Temple–Kato bounds from the top down for a hindered plane rotor

(a) A plane rotor has H = −d²/dθ² + V with V = −(1/5) cos θ + (1/5) cos 2θ, on 2π-periodic functions and in units of its rotational constant. E₀ < E₁ < … are its levels among states even in θ. Starting from a crude lower bound on E₂, enclose E₁ and then E₀.
(b) As in (a), with V = −(1/5) cos θ + (1/2) cos 2θ.
(c) As in (a), with V = −(1/5) cos θ + cos 2θ.

Bounds are rounded outwards (lower ones down, upper ones up), and energy variances are rounded up. Gaps and percentages come from the rounded numbers as printed.

(a) With c = cos θ ∈ [−1, 1], V = 2c²/5 − c/5 − 1/5.

Without V, level n is n². Since
  V + 1/4 = 2c²/5 − c/5 + 1/20 = (2/5)(c − 1/4)² + 1/40 ≥ 0
min–max gives E₂ ≥ 4 − 1/4 = 15/4.

Write η for a state's mean energy and σ² for its variance. For χ = −1/8 + c + c²/8, (H − 1)χ = c⁴/20 + 3c³/8 + c²/10 − 7c/40 − 1/10. Averaging over the normalized measure, ⟨cⁿ⁺²⟩/⟨cⁿ⟩ = (n + 1)/(n + 2) and odd moments vanish, so ⟨c²⟩ = 1/2, ⟨c⁴⟩ = 3/8, ⟨c⁶⟩ = 5/16 and ⟨c⁸⟩ = 35/128. Then
  ‖χ‖² = ⟨c⁴/64 + c³/4 + 31c²/32 − c/4 + 1/64⟩ = 3/512 + 31/64 + 1/64 = 259/512
  (χ, (H − 1)χ) = ⟨c⁶/160 + 31c⁵/320 + 61c⁴/160 + c³/32 − c²/5 − 5c/64 + 1/80⟩ = 1/512 + 183/1280 − 1/10 + 1/80 = 147/2560
  ‖(H − 1)χ‖² = ⟨c⁸/400 + 3c⁷/80 + 241c⁶/1600 + 23c⁵/400 − 21c⁴/160 − 11c³/100 + 17c²/1600 + 7c/200 + 1/100⟩ = 7/10240 + 241/5120 − 63/1280 + 17/3200 + 1/100 = 709/51200
so η₁ = 1 + (147/2560)/(259/512) = 206/185 and σ₁² = (709/51200)/(259/512) − (21/185)² < 0.0145. As (H − E₁)(H − 15/4) ≥ 0, E₁ ≥ 206/185 − 0.0145/(15/4 − 206/185) > 1.108013.

Now E₁ ≥ 11/10 serves in Temple's inequality for the lowest level. For ψ = 1 + c/6 − c²/12, Hψ = −c⁴/30 + c³/12 + c²/20 − c/15 − 1/30. With the same moments,
  ‖ψ‖² = ⟨c⁴/144 − c³/36 − 5c²/36 + c/3 + 1⟩ = 1/384 − 5/72 + 1 = 1075/1152
  (ψ, Hψ) = ⟨c⁶/360 − c⁵/80 − 17c⁴/720 + 7c³/72 + c²/24 − 13c/180 − 1/30⟩ = 1/1152 − 17/1920 + 1/48 − 1/30 = −59/2880
  ‖Hψ‖² = ⟨c⁸/900 − c⁷/180 + 13c⁶/3600 + 23c⁵/1800 − 23c⁴/3600 − 11c³/900 + c²/900 + c/225 + 1/900⟩ = 7/23040 + 13/11520 − 23/9600 + 1/1800 + 1/900 = 9/12800
so η = (−59/2880)/(1075/1152) = −118/5375 and σ² = (9/12800)/(1075/1152) − (118/5375)² < 0.000272. Thus E₀ ≥ −118/5375 − 0.000272/(11/10 + 118/5375) > −0.022196.

Since E₀ ≤ −118/5375, also (H + 118/5375)(H − E₁) ≥ 0, and χ gives Kato's E₁ ≤ 206/185 + 0.0145/(206/185 + 118/5375) < 1.126284.

So −0.022196 ≤ E₀ ≤ −0.021953, a gap of 0.12% of the zero-point energy (0.203). Numerically (uncertified) E₀ ≈ −0.0219878. On the same scale the lower bound misses it by 0.10%, and the upper by 0.017%. The interval 1.108013 ≤ E₁ ≤ 1.126284, around the numerical 1.1120256, is 1.6% of the numerical spacing.

(b) With c = cos θ ∈ [−1, 1], V = c² − c/5 − 1/2.

Without V, level n is n². Since
  V + 41/80 = c² − c/5 + 1/80 = (c − 1/10)² + 1/400 ≥ 0
min–max gives E₂ ≥ 4 − 41/80 = 279/80 > 17/5.

For χ = c, (H − 1)χ = c³ − c²/5 − c/2. Averaging over the normalized measure, ⟨cⁿ⁺²⟩/⟨cⁿ⟩ = (n + 1)/(n + 2) and odd moments vanish, so ⟨c²⟩ = 1/2, ⟨c⁴⟩ = 3/8 and ⟨c⁶⟩ = 5/16. Then
  ‖χ‖² = ⟨c²⟩ = 1/2
  (χ, (H − 1)χ) = ⟨c⁴ − c³/5 − c²/2⟩ = 3/8 − 1/4 = 1/8
  ‖(H − 1)χ‖² = ⟨c⁶ − 2c⁵/5 − 24c⁴/25 + c³/5 + c²/4⟩ = 5/16 − 9/25 + 1/8 = 31/400
so η₁ = 1 + (1/8)/(1/2) = 5/4 and σ₁² = (31/400)/(1/2) − (1/4)² = 37/400. As (H − E₁)(H − 17/5) ≥ 0, E₁ ≥ 5/4 − (37/400)/(17/5 − 5/4) = 519/430 > 1.20697.

Now E₁ ≥ 6/5 serves in Temple's inequality for the lowest level. For ψ = 1 + 3c/20 − c²/5, Hψ = −c⁴/5 + 19c³/100 + 27c²/100 − c/8 − 1/10. With ⟨c⁸⟩ = 35/128 as well,
  ‖ψ‖² = ⟨c⁴/25 − 3c³/50 − 151c²/400 + 3c/10 + 1⟩ = 3/200 − 151/800 + 1 = 661/800
  (ψ, Hψ) = ⟨c⁶/25 − 17c⁵/250 − 451c⁴/2000 + 511c³/2000 + 217c²/800 − 7c/50 − 1/10⟩ = 1/80 − 1353/16000 + 217/1600 − 1/10 = −583/16000
  ‖Hψ‖² = ⟨c⁸/25 − 19c⁷/250 − 719c⁶/10000 + 763c⁵/5000 + 327c⁴/5000 − 211c³/2000 − 307c²/8000 + c/40 + 1/100⟩ = 7/640 − 719/32000 + 981/40000 − 307/16000 + 1/100 = 609/160000
so η = (−583/16000)/(661/800) = −583/13220 and σ² = (609/160000)/(661/800) − (583/13220)² < 0.00267. Thus E₀ ≥ −583/13220 − 0.00267/(6/5 + 583/13220) > −0.04625.

Since E₀ ≤ −583/13220, also (H + 583/13220)(H − E₁) ≥ 0, and χ gives Kato's E₁ ≤ 5/4 + (37/400)/(5/4 + 583/13220) < 1.32148.

So −0.04625 ≤ E₀ ≤ −0.04409, a gap of 0.46% of the zero-point energy (0.465). Numerically (uncertified) E₀ ≈ −0.044685. On the same scale the lower bound misses it by 0.34%, and the upper by 0.13%. The interval 1.20697 ≤ E₁ ≤ 1.32148, around the numerical 1.251333, is 8.8% of the numerical spacing. Note that η₁ ≈ 1.250000 lies below E₁, so it is no upper bound.

(c) With c = cos θ ∈ [−1, 1], V = 2c² − c/5 − 1.

Without V, level n is n². Since
  V + 41/40 = 2c² − c/5 + 1/40 = 2(c − 1/20)² + 1/50 ≥ 0
min–max gives E₂ ≥ 4 − 41/40 = 119/40 > 23/8.

For χ = c, (H − 2)χ = 2c³ − c²/5 − 2c. Averaging over the normalized measure, ⟨cⁿ⁺²⟩/⟨cⁿ⟩ = (n + 1)/(n + 2) and odd moments vanish, so ⟨c²⟩ = 1/2, ⟨c⁴⟩ = 3/8 and ⟨c⁶⟩ = 5/16. Then
  ‖χ‖² = ⟨c²⟩ = 1/2
  (χ, (H − 2)χ) = ⟨2c⁴ − c³/5 − 2c²⟩ = 3/4 − 1 = −1/4
  ‖(H − 2)χ‖² = ⟨4c⁶ − 4c⁵/5 − 199c⁴/25 + 4c³/5 + 4c²⟩ = 5/4 − 597/200 + 2 = 53/200
so η₁ = 2 + (−1/4)/(1/2) = 3/2 and σ₁² = (53/200)/(1/2) − (1/2)² = 7/25. As (H − E₁)(H − 23/8) ≥ 0, E₁ ≥ 3/2 − (7/25)/(23/8 − 3/2) = 713/550 > 1.2963.

Now E₁ ≥ 5/4 serves in Temple's inequality for the lowest level. For ψ = 1 + c/10 − 2c²/5, Hψ = −4c⁴/5 + 7c³/25 + 39c²/50 − c/5 − 1/5. With ⟨c⁸⟩ = 35/128 as well,
  ‖ψ‖² = ⟨4c⁴/25 − 2c³/25 − 79c²/100 + c/5 + 1⟩ = 3/50 − 79/200 + 1 = 133/200
  (ψ, Hψ) = ⟨8c⁶/25 − 24c⁵/125 − 271c⁴/250 + 219c³/500 + 21c²/25 − 11c/50 − 1/5⟩ = 1/10 − 813/2000 + 21/50 − 1/5 = −173/2000
  ‖Hψ‖² = ⟨16c⁸/25 − 56c⁷/125 − 731c⁶/625 + 473c⁵/625 + 2041c⁴/2500 − 53c³/125 − 34c²/125 + 2c/25 + 1/25⟩ = 7/40 − 731/2000 + 6123/20000 − 17/125 + 1/25 = 393/20000
so η = (−173/2000)/(133/200) = −173/1330 and σ² = (393/20000)/(133/200) − (173/1330)² < 0.0127. Thus E₀ ≥ −173/1330 − 0.0127/(5/4 + 173/1330) > −0.1393.

Since E₀ ≤ −173/1330, also (H + 173/1330)(H − E₁) ≥ 0, and χ gives Kato's E₁ ≤ 3/2 + (7/25)/(3/2 + 173/1330) = 9061/5420 < 1.6718.

So −0.1393 ≤ E₀ ≤ −0.1300, a gap of 1.1% of the zero-point energy (0.874). Numerically (uncertified) E₀ ≈ −0.13129. On the same scale the lower bound misses it by 0.92%, and the upper by 0.15%. The interval 1.2963 ≤ E₁ ≤ 1.6718, around the numerical 1.47118, is 23% of the numerical spacing.